Intermediate Hamiltonians for the Morse potential in two dimensions

In the continuum in two dimensions, H = −∇² + V(r) (ħ = 1, mass ½), with V(r) = 300(2e^(−2r) − 2e^(−r)). Bound the lowest level E with |m| = 1 and with |m| = 2, by splitting off a solvable Coulomb Hamiltonian H₀ and projecting the rest on N functions. Errors, in brackets, are relative to the binding energy.

Bounds are rounded outwards (lower ones down, upper ones up), and the Sturmians' κ and Z in the safe direction. Errors come from the printed numbers.

Write H = H₀ + W with W > 0. By Cauchy–Schwarz, W ≥ Σ|i⟩(B⁻¹)ᵢⱼ⟨j| for any N functions, where Bᵢⱼ = ⟨i|1/W|j⟩. Bazley takes H₀'s lowest eigenstates, so the levels are bounded below by those of an N×N matrix, but capped at the first level of H₀ that is left out. Ritz's upper bound uses ⟨i|W|j⟩ in place of B⁻¹. Integrals and eigenvalues are enclosed in interval arithmetic, and errors are measured from the middle of a validated node count's interval. The tables give that matrix's lowest eigenvalue, the cap, and the resulting bounds.

For |m| = 1, −136.2927 < E < −136.2926, and the next level is between −113.48 and −113.47. The base potential −165/r leaves W = 165/r − 600e^(−r) + 600e^(−2r). H₀'s levels begin −3025, −1089 and −27225/49, and its first two reduced radial functions are r^(3/2) e^(−55r) and (1 − 22r)r^(3/2) e^(−33r). In the first, ⟨1/W⟩ ≈ 0.0002222201, whose inverse 4500.04 replaces ⟨W⟩ ≈ 6029.61. For N = 2, with normalized functions, B ≈ [[0.000222220, −0.0000842516], [−0.0000842516, 0.000697461]] and B⁻¹ ≈ [[4716.03, 569.685], [569.685, 1502.59]].
N | matrix's lowest | cap | lower | Ritz | lower, next level
1 | 1475.0 | −1089 | −1089 (699%) | 3005 (2300%) | −1089 (860%)
2 | 196.4 | −27225/49 | −556 (308%) | 281 (306%) | −556 (390%)
3 | −17.6 | −3025/9 | −337 (147%) | 9 (107%) | −337 (197%)
4 | −95.2 | −225 | −225 (65%) | −80 (41%) | −225 (98%)
6 | −137.092 | −121 | −137.10 (0.59%) | −134.8 (1.1%) | −121.0 (6.6%)
The cap sets the lower bound on E at N = 1, 2, 3 and 4.

The deeper base −170/r, tuned for N = 6, has the levels −28900/9, −1156 and −28900/49. In its lowest state, ⟨1/W⟩ ≈ 0.000209195, whose inverse 4780.23 replaces ⟨W⟩ ≈ 6402.39. For N = 2, with normalized functions, B ≈ [[0.0002091950, −0.00007912724], [−0.00007912724, 0.0006541270]] and B⁻¹ ≈ [[5009.436, 605.9723], [605.9723, 1602.057]].
N | matrix's lowest | cap | lower | Ritz | lower, next level
1 | 1569.1 | −1156 | −1156 (748%) | 3192 (2440%) | −1156 (919%)
2 | 214.2 | −28900/49 | −590 (333%) | 303 (322%) | −590 (420%)
3 | −10.4 | −28900/81 | −357 (162%) | 17 (112%) | −357 (215%)
4 | −90.9 | −28900/121 | −239 (75%) | −76 (44%) | −239 (111%)
6 | −136.758 | −1156/9 | −136.76 (0.34%) | −134.2 (1.5%) | −129 (14%)
The cap sets the lower bound on E at N = 1, 2, 3 and 4.

Bound Coulomb states are not complete, but the Sturmians Sₙ, which are r^(3/2) e^(−κr) times Laguerre polynomials orthonormal in the weight 1/r, are. With a base −Z/r, they make H₀ + κ² diagonal, with entries 2κ(n + 1.5) − Z for n = 0, 1, …. Projecting W on Sₙ/r then proves E ≥ −κ² if that diagonal plus B⁻¹ is positive, and no omitted entry is negative. Any Z ≥ 157 keeps W positive, and Z is taken about as large as the omitted entries allow. The Ritz column uses its own κ, at which −κ² is its result. For N = 1, κ = 33 and Z = 165 give the entries −66 and 0, and B⁻¹ ≈ 163.505 lifts the first to 98. For N = 2, κ = 23.6 and Z = 165 give the entries −94.2, −47 and 0.2. Then B ≈ [[0.00616622, −0.000116951], [−0.000116951, 0.00636245]], and the sum [[68.0305, 2.98203], [2.98203, 110.227]] has determinant 7500.
N | κ | Z | lower | Sturmian Ritz | time
1 | 33 | 165 | −1089 (699%) | −50 (63%) | 90 ms
2 | 23.6 | 165 | −557 (309%) | −84 (38%) | 0.2 s
3 | 18.4 | 165 | −339 (149%) | −108 (21%) | 0.5 s
4 | 15 | 165 | −225 (65%) | −123 (9.8%) | 0.7 s
6 | 11.6759 | 175 | −136.327 (0.025%) | −135.2 (0.80%) | 1.5 s
From below, six Sturmians beat the best result with six bound states.

For |m| = 2, −130.44342 < E < −130.44341, and the next level is between −107.39 and −107.38. With the base −165/r, H₀'s levels begin −1089, −27225/49 and −3025/9, and its first two reduced radial functions are r^(5/2) e^(−33r) and (1 − 66r/7)r^(5/2) e^(−165r/7). In the first, ⟨1/W⟩ ≈ 0.000573312, whose inverse 1744.25 replaces ⟨W⟩ ≈ 2131.37. For N = 2, with normalized functions, B ≈ [[0.0005733123, −0.0002155391], [−0.0002155391, 0.001419172]] and B⁻¹ ≈ [[1849.88, 280.953], [280.953, 747.306]].
N | matrix's lowest | cap | lower | Ritz | lower, next level
1 | 655.3 | −27225/49 | −556 (326%) | 1043 (900%) | −556 (418%)
2 | 76.4 | −3025/9 | −337 (158%) | 134 (203%) | −337 (214%)
3 | −65.2 | −225 | −225 (72%) | −41 (69%) | −225 (110%)
4 | −118.0 | −27225/169 | −162 (24%) | −104 (20%) | −162 (51%)
6 | −130.5157 | −27225/289 | −130.516 (0.056%) | −130.420 (0.018%) | −109.1 (1.6%)
The cap sets the lower bound on E at N = 1, 2, 3 and 4.

The deeper base −170/r, tuned for N = 6, has the levels −1156, −28900/49 and −28900/81. In its lowest state, ⟨1/W⟩ ≈ 0.000538299, whose inverse 1857.70 replaces ⟨W⟩ ≈ 2266.54. For N = 2, with normalized functions, B ≈ [[0.0005382989, −0.0002006316], [−0.0002006316, 0.001319353]] and B⁻¹ ≈ [[1969.32, 299.471], [299.471, 803.487]].
N | matrix's lowest | cap | lower | Ritz | lower, next level
1 | 701.7 | −28900/49 | −590 (352%) | 1111 (952%) | −590 (449%)
2 | 89.7 | −28900/81 | −357 (174%) | 149 (214%) | −357 (232%)
3 | −58.8 | −28900/121 | −239 (83%) | −34 (74%) | −239 (123%)
4 | −114.6 | −28900/169 | −172 (32%) | −101 (23%) | −172 (60%)
6 | −130.4574 | −100 | −130.458 (0.011%) | −130.4386 (0.0037%) | −108.7 (1.2%)
The cap sets the lower bound on E at N = 1, 2, 3 and 4.

With Sturmians, the entries are 2κ(n + 2.5) − Z. For N = 1, κ = 23.6 and Z = 165 give the entries −47 and 0.2, and B⁻¹ ≈ 158.314 lifts the first to 110. For N = 2, κ = 18.4 and Z = 165 give the entries −73, −36.2 and 0.6. Then B ≈ [[0.006472935, −0.0003544036], [−0.0003544036, 0.006942053]], and the sum [[81.9225, 7.90905], [7.90905, 108.253]] has determinant 8800.
N | κ | Z | lower | Sturmian Ritz | time
1 | 23.6 | 165 | −557 (327%) | −60 (54%) | 0.1 s
2 | 18.4 | 165 | −339 (160%) | −92 (29%) | 0.4 s
3 | 15 | 165 | −225 (72%) | −112 (14%) | 0.7 s
4 | 12.7 | 165 | −162 (24%) | −123.4 (5.4%) | 0.9 s
6 | 11.42139 | 194 | −130.4482 (0.0037%) | −130.28 (0.13%) | 1.1 s
From below, six Sturmians beat the best result with six bound states.